A one-dimensional cluster A₄B₂ with contact forces

The real line holds four bosons A of mass 4 and two bosons B of mass 1. H = Σpᵢ²/2mᵢ + Σgᵢⱼδ(xᵢ − xⱼ) over 15 pairs (ħ = 1), where g(AA) = −1, g(AB) = −3 and g(BB) = −3. Is A₄B₂ stable, and where is the bottom E of its spectrum?

Decimal bounds, including those on the margin of stability, are rounded outwards (lower ones down, upper ones up). Percentages come from the printed bounds.

A pair of reduced mass μ has the cusp exp(−κ|x|), with κ = −μg: κ(AA) = 1 × 2 = 2, κ(AB) = 3 × 4/5 = 12/5 and κ(BB) = 3 × 1/2 = 3/2. So A₂ is bound at −½ × 2 × 1 = −1, AB is bound at −½ × 12/5 × 3 = −18/5 and B₂ is bound at −½ × 3/2 × 3 = −9/4.

Hall–Post: the internal kinetic energy is the sum of the pairs' relative ones with weights (mᵢ + mⱼ)/18, and each weight divides that pair's energy. That gives E ≥ −6 × 1/(4/9) − 8 × (18/5)/(5/18) − (9/4)/(1/9) = −13743/100 = −137.4300.

Barta: E is at least the least Hψ/ψ of any positive ψ. The product ψ of the 15 cusps cancels every δ, and decays in each gap at the rate a = Σκ of the pairs spanning it. With vᵢ = −∂ᵢ ln ψ/mᵢ, the nine orderings up to reflection have
ordering | a | v | Hψ/ψ = −Σ½mv² | probability, rounded to sum to 1
AAAABB | 54/5, 88/5, 102/5, 96/5, 111/10 | −27/10, −17/10, −7/10, 3/10, 81/10, 111/10 | −11593/100 | 0.1140
AAABAB | 54/5, 88/5, 102/5, 171/10, 111/10 | −27/10, −17/10, −7/10, 33/10, 3/2, 111/10 | −9289/100 | 0.1279
AAABBA | 54/5, 88/5, 102/5, 171/10, 54/5 | −27/10, −17/10, −7/10, 33/10, 63/10, 27/10 | −6121/100 | 0.1315
AABAAB | 54/5, 88/5, 191/10, 171/10, 111/10 | −27/10, −17/10, −3/2, 1/2, 3/2, 111/10 | −8809/100 | 0.1367
AABABA | 54/5, 88/5, 191/10, 171/10, 54/5 | −27/10, −17/10, −3/2, 1/2, 63/10, 27/10 | −5641/100 | 0.1404
AABBAA | 54/5, 88/5, 191/10, 88/5, 54/5 | −27/10, −17/10, −3/2, 3/2, 17/10, 27/10 | −4297/100 | 0.0682
ABAAAB | 54/5, 171/10, 191/10, 171/10, 111/10 | −27/10, −63/10, −1/2, 1/2, 3/2, 111/10 | −10153/100 | 0.1406
ABAABA | 54/5, 171/10, 191/10, 171/10, 54/5 | −27/10, −63/10, −1/2, 1/2, 63/10, 27/10 | −1397/20 | 0.0723
BAAAAB | 111/10, 171/10, 191/10, 171/10, 111/10 | −111/10, −3/2, −1/2, 1/2, 3/2, 111/10 | −13321/100 | 0.0684
The least value, in BAAAAB, proves E ≥ −13321/100 = −133.2100. The probabilities go as 1/Πa, halved for AABBAA, ABAABA and BAAAAB with no separate mirror image, and averaging with their unrounded values gives E ≤ −84.4734.

The v need not be a gradient. Squaring ∂ᵢ + mᵢvᵢ proves E ≥ −max Σ½mv² whenever the separation speeds of two neighbours, before and after their exchange, add up to at least −2g: 2 for AA, 6 for AB and 6 for BB. The optimum rounds to this, with v reversed and negated in mirror images.
ordering | v | Σ½mv²
AAAABB | −2.54, −1.54, −0.54, 0.46, 6.8, 9.8 | 89.7928
AAABAB | −2.88, −1.88, −0.88, 2.83, 2.49, 9.8 | 89.63105
AAABBA | −3.16, −2.16, −1.16, 2.68, 5.68, 4.37 | 89.9098
AABAAB | −3.24, −2.24, −1.12, 1.17, 2.17, 9.59 | 89.79725
AABABA | −3.52, −2.52, −1.33, 0.83, 5.56, 4.14 | 89.47985
AABBAA | −3.77, −2.77, −1.5, 1.5, 2.77, 3.77 | 89.7932
ABAAAB | −3.6, −5.03, −0.15, 0.85, 1.85, 9.26 | 89.77925
ABAABA | −3.9, −5.31, −0.5, 0.5, 5.31, 3.9 | 90.0361
BAAAAB | −8.93, −1.5, −0.5, 0.5, 1.5, 8.93 | 89.7449
In AAAABB, for instance, AA has 2 × 1 = 2, AB has 6.34 − 0.34 = 6 with AAABAB and BB has 2 × 3 = 6. Hence E ≥ −90.0361.

For an upper bound, let the rate in a gap depend freely on the two groups that it separates: a = 13.1 for A–A₃B₂, 9.7 for B–A₄B, 20.2 for A₂–A₂B₂, 18.4 for AB–A₃B, 17.2 for B₂–A₄, 21.6 for A₃–AB₂ and 21.3 for A₂B–A₂B.
ordering | probability | v | Σ½mv² | contacts Σga
AAAABB | 0.1487 | −3.275, −1.775, −0.35, 1.1, 7.5, 9.7 | 105.6 | −13.1 − 20.2 − 21.6 − 51.6 − 29.1 = −135.6
AAABAB | 0.1390 | −3.275, −1.775, −0.35, 3.2, 2.175, 9.7 | 89.62 | −13.1 − 20.2 − 64.8 − 55.2 − 29.1 = −182.4
AAABBA | 0.1029 | −3.275, −1.775, −0.35, 3.2, 5.3, 3.275 | 68.61 | −13.1 − 20.2 − 64.8 − 55.2 − 39.3 = −192.6
AABAAB | 0.1410 | −3.275, −1.775, −1.1, 0.725, 2.175, 9.7 | 85.92 | −13.1 − 60.6 − 63.9 − 18.4 − 29.1 = −185.1
AABABA | 0.1044 | −3.275, −1.775, −1.1, 0.725, 5.3, 3.275 | 64.91 | −13.1 − 60.6 − 63.9 − 55.2 − 39.3 = −232.1
AABBAA | 0.0475 | −3.275, −1.775, −1.1, 1.1, 1.775, 3.275 | 56.72 | −13.1 − 60.6 − 63.9 − 60.6 − 13.1 = −211.3
ABAAAB | 0.1547 | −3.275, −5.3, −0.725, 0.725, 2.175, 9.7 | 94.11 | −39.3 − 55.2 − 21.3 − 18.4 − 29.1 = −163.3
ABAABA | 0.0573 | −3.275, −5.3, −0.725, 0.725, 5.3, 3.275 | 73.10 | −39.3 − 55.2 − 21.3 − 55.2 − 39.3 = −210.3
BAAAAB | 0.1045 | −9.7, −2.175, −0.725, 0.725, 2.175, 9.7 | 115.1 | −29.1 − 18.4 − 21.3 − 18.4 − 29.1 = −116.3
The unrounded entries give E ≤ −87.5901, and sums of 3, 8 and 24 such functions, which lack in–out correlation between identical particles, give −87.7038, −87.8636 and −88.0325 (1.4 s).

Against E ≤ −88.0325, relative gaps are 56% for Hall–Post, 51% for Barta and 2.0% for the unrounded v, whose bound is −89.7568 (30 ms). Uncertified, the optimum's multipliers (and the trial state) give probability 0.161 (0.159) to ABAAAB, 0.173 (0.152) to AAAABB and 0.143 (0.140) to AABAAB, the trial state's three likeliest orderings, while ⟨δ⟩ is 5.79 (6.05) for AA, 5.46 (5.27) for AB and 4.56 (4.41) for BB.

The same bound on the fragments gives thresholds of at least −55.6783 for A + A₃B₂, at least −42.2147 for B + A₄B, at least −31.2503 for A₂ + A₂B₂, at least −27.4782 for AB + A₃B, at least −22.6338 for A₂B + A₂B, at least −16.6308 for A₃ + AB₂ and −49/4 for B₂ + A₄. So A₄B₂ is stable, by at least 32.3542, or about 37% of |E|.